Three spin-½ fermions on a ring with two barriers

Three spin-½ fermions (ħ = m = 1) move in the continuum on a ring of circumference 12, with −6 ≤ x ≤ 6, in the potential v(x) = 0.2χ[−3.5, −2.5] + 2χ[2.5, 3.5], where χ is 1 on its interval and 0 elsewhere. They have the softened dipolar repulsion w(r) = 1/(r² + 1)^(3/2) along the chord r = (12/π)|sin(πΔx/12)|. E is the lowest doublet without flux. What does a flux Φ of half a quantum do?

Bounds, including those on w and one-particle levels, are rounded outwards (lower ones down, upper ones up). Gaps come from the printed numbers.

The lowest one-particle levels are:
Φ | orbital | free wavenumber | energy to first order in v | certified at least
0 | 1 | 0 | 0 + 0.183 | 0.059
0 | 2, 3 | ±(1/6)π | 0.137 + 0.183 ± 0.175 | 0.143, 0.322
0 | 4, 5 | ±(1/3)π | 0.548 + 0.183 ± 0.152 | 0.573, 0.828
½ | 1, 2 | ±(1/12)π | 0.034 + 0.183 ± 0.148 | 0.064, 0.130
½ | 3, 4 | ±(1/4)π | 0.308 + 0.183 ± 0.135 | 0.353, 0.517
Dropping w gives E ≥ 2 × 0.059 + 0.143 = 0.261, and w ≥ w(12/π) ≥ 0.016 for each of three pairs raises that to 0.309.

A preliminary trial state gives E ≤ 0.6. Bazley's inequality w ≥ P[P(w + c)⁻¹P]⁻¹P − c holds for any projection P and shift c > 0. If P keeps the orbital products with energy under the cutoff 0.6 + 3c, all others stay at or above 0.6, and a finite matrix gives the bound. Projected singly, the pairs in the orbitals (1,1,2), even or odd under exchange, would trade means for harmonic means:
pair | number | ⟨w⟩ | 1/⟨1/(w + 0.1)⟩ − 0.1
(1,1) even | 1 | 0.213 | 0.084
(1,2) odd | 1.5 | 0.190 − 0.155 ≈ 0.035 | 0.028
(1,2) even | 0.5 | 0.190 + 0.155 ≈ 0.345 | 0.165
First order is about 0.261 + 0.213 + 1.5 × 0.035 + 0.5 × 0.345 ≈ 0.699. The cutoff 0.9 keeps twelve doublets and gives 0.521. The best trial state's main configurations in the first eight orbitals have these uncertified weights.
orbitals | energy | in that matrix's lowest state | in the best trial state
(1,1,2) | 2 × 0.059 + 0.143 = 0.261 | 0.9511 | 0.8440
(1,2,3) | 0.059 + 0.143 + 0.322 = 0.524 | 0.0244 | 0.0455
(2,3,3) | 0.143 + 2 × 0.322 = 0.787 | 0.0175 | 0.0437
(1,1,4) | 2 × 0.059 + 0.573 = 0.691 | 0.0058 | 0.0171
(1,3,4) | 0.059 + 0.322 + 0.573 = 0.954 | left out | 0.0170
(1,2,5) | 0.059 + 0.143 + 0.828 = 1.030 | left out | 0.0148
(2,4,4) | 0.143 + 2 × 0.573 = 1.289 | left out | 0.0058
all others | – | 0.0012 | 0.0121

Rayleigh–Ritz gives upper bounds, and gaps are relative to w's effect, 0.331.
c | cutoff | states | lower | upper | gap | time
0.1 | 0.9 | 12 | 0.52 | 0.64 | 36% | 30 ms
0.3 | 1.5 | 34 | 0.571 | 0.601 | 9.1% | 30 ms
0.7 | 2.7 | 91 | 0.5865 | 0.5938 | 2.2% | 40 ms
1.5 | 5.1 | 262 | 0.5907 | 0.5920 | 0.39% | 70 ms
3 | 9.6 | 754 | 0.59150 | 0.59164 | 0.042% | 0.29 s
At the fixed cutoff 5.1, c = 0.075 gives 0.58609, c = 0.75 gives 0.59000, c = 1.5 gives 0.59077 and c = 1.65 gives only the omitted states' 5.1 − 3 × 1.65 = 0.15. Altogether 0.59150 ≤ E ≤ 0.59164.

The same method encloses the other states.
state | bound without w | main orbitals and weight | lower | upper | minus E
lowest quartet at Φ = 0 | 0.524 | (1,2,3), 99% | 0.676997 | 0.677026 | [0.085357, 0.085526]
lowest doublet at Φ = ½ | 0.258 | (1,1,2), 84% | 0.586010 | 0.586046 | [−0.005630, −0.005454]
lowest quartet at Φ = ½ | 0.547 | (1,2,3), 99% | 0.699678 | 0.699701 | [0.108038, 0.108201]
The flux lowers the ground state by between 0.005454 and 0.005630. The ground state is a doublet at both fluxes.

Other repulsions give:
w | ground state at Φ = 0 | at Φ = ½ | shift
0.1/(r² + 1)^(3/2) | doublet [0.30455, 0.30459] | doublet [0.30111, 0.30115] | [−0.00348, −0.00340]
0.25/(r² + 1)^(3/2) | doublet [0.36364, 0.36377] | doublet [0.36014, 0.36027] | [−0.00363, −0.00337]
0.5/(r² + 1)^(3/2) | doublet [0.45099, 0.45129] | doublet [0.44704, 0.44734] | [−0.00425, −0.00365]
1.5/(r² + 1)^(3/2) | doublet [0.69947, 0.69987] | doublet [0.69232, 0.69272] | [−0.00755, −0.00675]